Lattice gas on the fcc lattice of corners and face centres, with V₁, V₁′, V₂′, ε_A and ε_B

The infinite fcc lattice of corners and face centres consists of the integer points (x, y, z) with no odd coordinate (type A) or two (type B), with metric R² = x² + y² + z². Each site has an occupation n = 0 or 1, and H = Σ V nᵢnⱼ, counting each pair once, with couplings labelled by symmetry class. A particle also costs ε_A on type A and ε_B on type B.

class | R² | example | pairs per site
1 | 2 | (0,0,0) to (1,1,0), A–B | 3
1′ | 2 | (1,1,0) to (1,0,1), B–B | 3
2′ | 4 | (0,0,0) to (2,0,0), A–A | 3/4

Bound the least energy per site E₀ at each density θ from 0 to 1, for (V₁, V₁′, V₂′, ε_A, ε_B) = (12, 10, 1, 2, 0), (10, 6, 1, 0, 4) and (12, 10, 4, 0, 7).

With spatial averages θ = ⟨n⟩ and P = ⟨nᵢnⱼ⟩, the energy per site is E = 3V₁P₁ + 3V₁′P₁′ + (3/4)V₂′P₂′ + (1/4)ε_A θ_A + (3/4)ε_B θ_B. An inequality that holds in every state of a small cluster can be averaged over all the cluster's symmetry images. That makes it a linear constraint on these moments in any configuration, periodic or not. Below, a, b, c, … are the values on a cluster's sites, in order, and brackets give the classes of their pairs. Coexisting domains of two structures attain the chord between their points (θ, E). Kanamori's method proves a chord to be E₀ by writing E minus the chord as a sum of nonnegative terms. Overall θ = (θ_A + 3θ_B)/4.

For (12, 10, 1, 2, 0), E = (1/2)θ_A + 36P₁ + 30P₁′ + (3/4)P₂′. A search of periodic cells suggests these structures, with moments (θ_A, θ_B, P₁, P₁′, P₂′):
I: the empty lattice; (0, 0, 0, 0, 0); θ = 0, E = 0
II: particles only at (0,1,1), with periods (2,0,0), (0,2,0), (0,0,2) (4-site cell, space group P4/mmm); (0, 1/3, 0, 0, 0); θ = 1/4, E = 0
III: particles only where x ≡ 1 mod 2 (4-site cell, space group P4/mmm); (0, 2/3, 0, 1/3, 0); θ = 1/2, E = 10
IV: vacancies on type A and particles on type B; (0, 1, 0, 1, 0); θ = 3/4, E = 30
V: vacancies only at (0,0,0), with periods (2,2,0), (2,0,2), (0,2,2) (8-site cell, space group Fm-3m); (1/2, 1, 1/2, 1, 0); θ = 7/8, E = 193/4
VI: the full lattice; (1, 1, 1, 1, 1); θ = 1, E = 269/4

Chord I–II is exact, as E = (1/2)θ_A + 36P₁ + 30P₁′ + (3/4)P₂′ ≥ 0.
On the regular tetrahedron a (0,0,0), b (1,1,0), c (1,0,1), d (0,1,1) [types ABBB; ab, ac, ad in class 1; bc, bd, cd in 1′], the integer N = a+b+c+d has ⟨N⟩ = θ_A + 3θ_B and ⟨N²⟩ = θ_A + 3θ_B + 6P₁ + 6P₁′, so (N−1)(N−2) ≥ 0 gives L₁ = 1 − θ_A − 3θ_B + 3P₁ + 3P₁′ ≥ 0.
Chord II–III is exact, as E − (40θ − 10) = 10L₁ + (1/2)θ_A + 6P₁ + (3/4)P₂′ ≥ 0.
On the sites of L₁, N = a+b+c+d has ⟨N⟩ = θ_A + 3θ_B and ⟨N²⟩ = θ_A + 3θ_B + 6P₁ + 6P₁′, so (N−2)(N−3) ≥ 0 gives L₂ = 3 − 2θ_A − 6θ_B + 3P₁ + 3P₁′ ≥ 0.
Chord III–IV is exact, as E − (80θ − 30) = 10L₂ + (1/2)θ_A + 6P₁ + (3/4)P₂′ ≥ 0.
On (0,0,0), (1,1,0) [types AB; in class 1], L₃ = ⟨(1−a)(1−b)⟩ = 1 − θ_A − θ_B + P₁ ≥ 0.
On (1,1,0), (1,0,1) [types BB; in class 1′], L₄ = ⟨(1−a)(1−b)⟩ = 1 − 2θ_B + P₁′ ≥ 0.
Chord IV–V is exact, as E − (146θ − 159/2) = 36L₃ + 30L₄ + (27/2)(1 − θ_B) + (3/4)P₂′ ≥ 0.
On (0,0,0), (2,0,0) [types AA; in class 2′], L₅ = ⟨(1−a)(1−b)⟩ = 1 − 2θ_A + P₂′ ≥ 0.
Chord V–VI is exact, as E − (152θ − 339/4) = 36L₃ + 30L₄ + (3/4)L₅ + 18(1 − θ_B) ≥ 0.

So at chemical potential μ the ground state has θ = 1/4 for 0 < μ < 40, θ = 1/2 for 40 < μ < 80, θ = 3/4 for 80 < μ < 146 and θ = 7/8 for 146 < μ < 152. A linear program at fixed θ also bounds E₀, starting from the range that the one-site moments leave each term alone (Fréchet's inequalities). The table gives its bound at the θ of II, III, IV and V as larger clusters are admitted, and the worst gap there, relative to the 507/64 by which IV beats a random arrangement with the same θ, which has E = 2427/64.

θ | 1/4 | 1/2 | 3/4 | 7/8 | gap
each term alone (Fréchet) | 0 | 1/4 | 30 | 193/4 | 123%
plus L on ≤ 4 sites | 0 | 10 | 30 | 193/4 | 0

For (10, 6, 1, 0, 4), E = 3θ_B + 30P₁ + 18P₁′ + (3/4)P₂′. The candidates are:
I: θ = 0, E = 0
VII: particles only at (0,0,0), with periods (2,2,0), (2,0,2), (0,2,2) (8-site cell, space group Fm-3m); (1/2, 0, 0, 0, 0); θ = 1/8, E = 0
VIII: particles on type A and vacancies on type B; (1, 0, 0, 0, 1); θ = 1/4, E = 3/4
III: θ = 1/2, E = 8
IV: θ = 3/4, E = 21
V: θ = 7/8, E = 36
VI: θ = 1, E = 207/4

Chord I–VII is exact, as E = 3θ_B + 30P₁ + 18P₁′ + (3/4)P₂′ ≥ 0.
On the tetrahedron a (0,0,0), b (2,0,0), c (1,1,0), d (1,0,1) [types AABB; ac, ad, bc, bd in 1; cd in 1′; ab in 2′], N = a+b+c+d has ⟨N⟩ = 2θ_A + 2θ_B and ⟨N²⟩ = 2θ_A + 2θ_B + 8P₁ + 2P₁′ + 2P₂′, so (N−1)(N−2) ≥ 0 gives L₆ = 1 − 2θ_A − 2θ_B + 4P₁ + P₁′ + P₂′ ≥ 0.
Chord VII–VIII is exact, as E − (6θ − 3/4) = (3/4)L₆ + 27P₁ + (69/4)P₁′ ≥ 0.
Chord VIII–III is exact, as E − (29θ − 13/2) = (23/4)L₁ + (3/4)L₆ + (39/4)P₁ ≥ 0.
Chord III–IV is exact, as E − (52θ − 18) = (23/4)L₂ + (3/4)L₆ + (39/4)P₁ ≥ 0.
Chord IV–V is exact, as E − (120θ − 69) = 30L₃ + 18L₄ + 21(1 − θ_B) + (3/4)P₂′ ≥ 0.
Chord V–VI is exact, as E − (126θ − 297/4) = 30L₃ + 18L₄ + (3/4)L₅ + (51/2)(1 − θ_B) ≥ 0.
So θ = 1/8 for 0 < μ < 6, θ = 1/4 for 6 < μ < 29, θ = 1/2 for 29 < μ < 52, θ = 3/4 for 52 < μ < 120 and θ = 7/8 for 120 < μ < 126.

For (12, 10, 4, 0, 7), E = (21/4)θ_B + 36P₁ + 30P₁′ + 3P₂′. The candidates are:
I: θ = 0, E = 0
VII: θ = 1/8, E = 0
II: θ = 1/4, E = 7/4
IX: particles only at (0,0,0), (1,2,1), (1,1,2), (1,3,2), (1,2,3), with periods (2,0,0), (0,4,0), (0,0,4) (16-site cell, space group P4/mmm); (1/4, 1/3, 0, 1/12, 1/12); θ = 5/16, E = 9/2
III: θ = 1/2, E = 27/2
IV: θ = 3/4, E = 141/4
V: θ = 7/8, E = 213/4
VI: θ = 1, E = 297/4

Chord I–VII is exact, as E = (21/4)θ_B + 36P₁ + 30P₁′ + 3P₂′ ≥ 0.
On a (0,0,0), b (2,0,0), c (1,1,0), d (1,0,1), e (0,1,1), f (2,1,1), g (1,2,1), k (1,1,2) [types AABBBBBB], add these lines, whose means follow the arrows:
  −2(a + b) → −4θ_A
  g + k − 2(c + d + e + f) → −6θ_B
  3(ac + ad + bc + bd) + 2(ae + bf) → 16P₁
  3cd + 2(ce + cf + de + df) + gk − (cg + dk) → 10P₁′
  3ab → 3P₂′
  2ef − (ck + dg) → 0, in a further class 2″, with R² = 4
  2(af + be) − (ag + ak + bg + bk) → 0, in a further class 3, with R² = 6
Over 2⁸ states the least sum is −2, so L₇ = 2 − 4θ_A − 6θ_B + 16P₁ + 10P₁′ + 3P₂′ ≥ 0.
Chord VII–II is exact, as E − (14θ − 7/4) = (7/8)L₇ + 22P₁ + (85/4)P₁′ + (3/8)P₂′ ≥ 0.
On the tetrahedron a (0,0,0), b (2,1,1), c (1,2,1), d (1,1,2) [types ABBB; bc, bd, cd in 1′; ab, ac, ad in 3], N = b+c+d−a has ⟨N⟩ = −θ_A + 3θ_B and ⟨N²⟩ = θ_A + 3θ_B + 6P₁′ − 6P₃, so N(N−1) ≥ 0 gives θ_A + 3P₁′ − 3P₃ ≥ 0. On a (0,0,0), b (2,0,0), c (1,1,0), d (1,0,1), e (0,1,1) [types AABBB; ac, ad, ae, bc, bd in 1; cd, ce, de in 1′; ab in 2′; be in 3], N = a+b+c+d+e has ⟨N⟩ = 2θ_A + 3θ_B and ⟨N²⟩ = 2θ_A + 3θ_B + 10P₁ + 6P₁′ + 2P₂′ + 2P₃, so (N−1)(N−2) ≥ 0 gives 1 − 2θ_A − 3θ_B + 5P₁ + 3P₁′ + P₂′ + P₃ ≥ 0. Adding these two with weights 1 and 3 cancels P₃ and leaves L₈ = 3 − 5θ_A − 9θ_B + 15P₁ + 12P₁′ + 3P₂′ ≥ 0.
On a (0,0,0), b (1,1,0), c (0,2,0), d (2,2,0), e (1,0,1), f (0,1,1), g (2,1,1), k (1,2,1), l (0,0,2), m (2,0,2), o (1,1,2), p (2,2,2) [types ABAABBBBAABA], add:
  −(a + c + d + l + m + p) → −6θ_A
  −2(b + e + f + g + k + o) → −12θ_B
  ab + ae + af + bc + bd + cf + ck + dg + dk + el + em + fl + gm + gp + kp + lo + mo + op → 18P₁
  be + bf + bg + bk + ef + eg + eo + fk + fo + gk + go + ko → 12P₁′
  ac + al + cd + dp + lm + mp → 6P₂′
Over 2¹² states the least sum is −4, so L₉ = 2 − 3θ_A − 6θ_B + 9P₁ + 6P₁′ + 3P₂′ ≥ 0.
Chord II–IX is exact, as E − (44θ − 37/4) = (13/2)L₁ + (3/4)L₈ + (1/4)L₉ + 3P₁ ≥ 0.
Chord IX–III is exact, as E − (48θ − 21/2) = (33/4)L₁ + (3/4)L₆ + (3/4)L₉ + (3/2)P₁ ≥ 0.
Chord III–IV is exact, as E − (87θ − 30) = (153/16)L₂ + (21/16)L₆ + (33/16)P₁ + (27/16)P₂′ ≥ 0.
Chord IV–V is exact, as E − (144θ − 291/4) = 36L₃ + 30L₄ + (27/4)(1 − θ_B) + 3P₂′ ≥ 0.
Chord V–VI is exact, as E − (168θ − 375/4) = 36L₃ + 30L₄ + 3L₅ + (99/4)(1 − θ_B) ≥ 0.
So θ = 1/8 for 0 < μ < 14, θ = 1/4 for 14 < μ < 44, θ = 5/16 for 44 < μ < 48, θ = 1/2 for 48 < μ < 87, θ = 3/4 for 87 < μ < 144 and θ = 7/8 for 144 < μ < 168.

The searches whose results were kept took 1 s.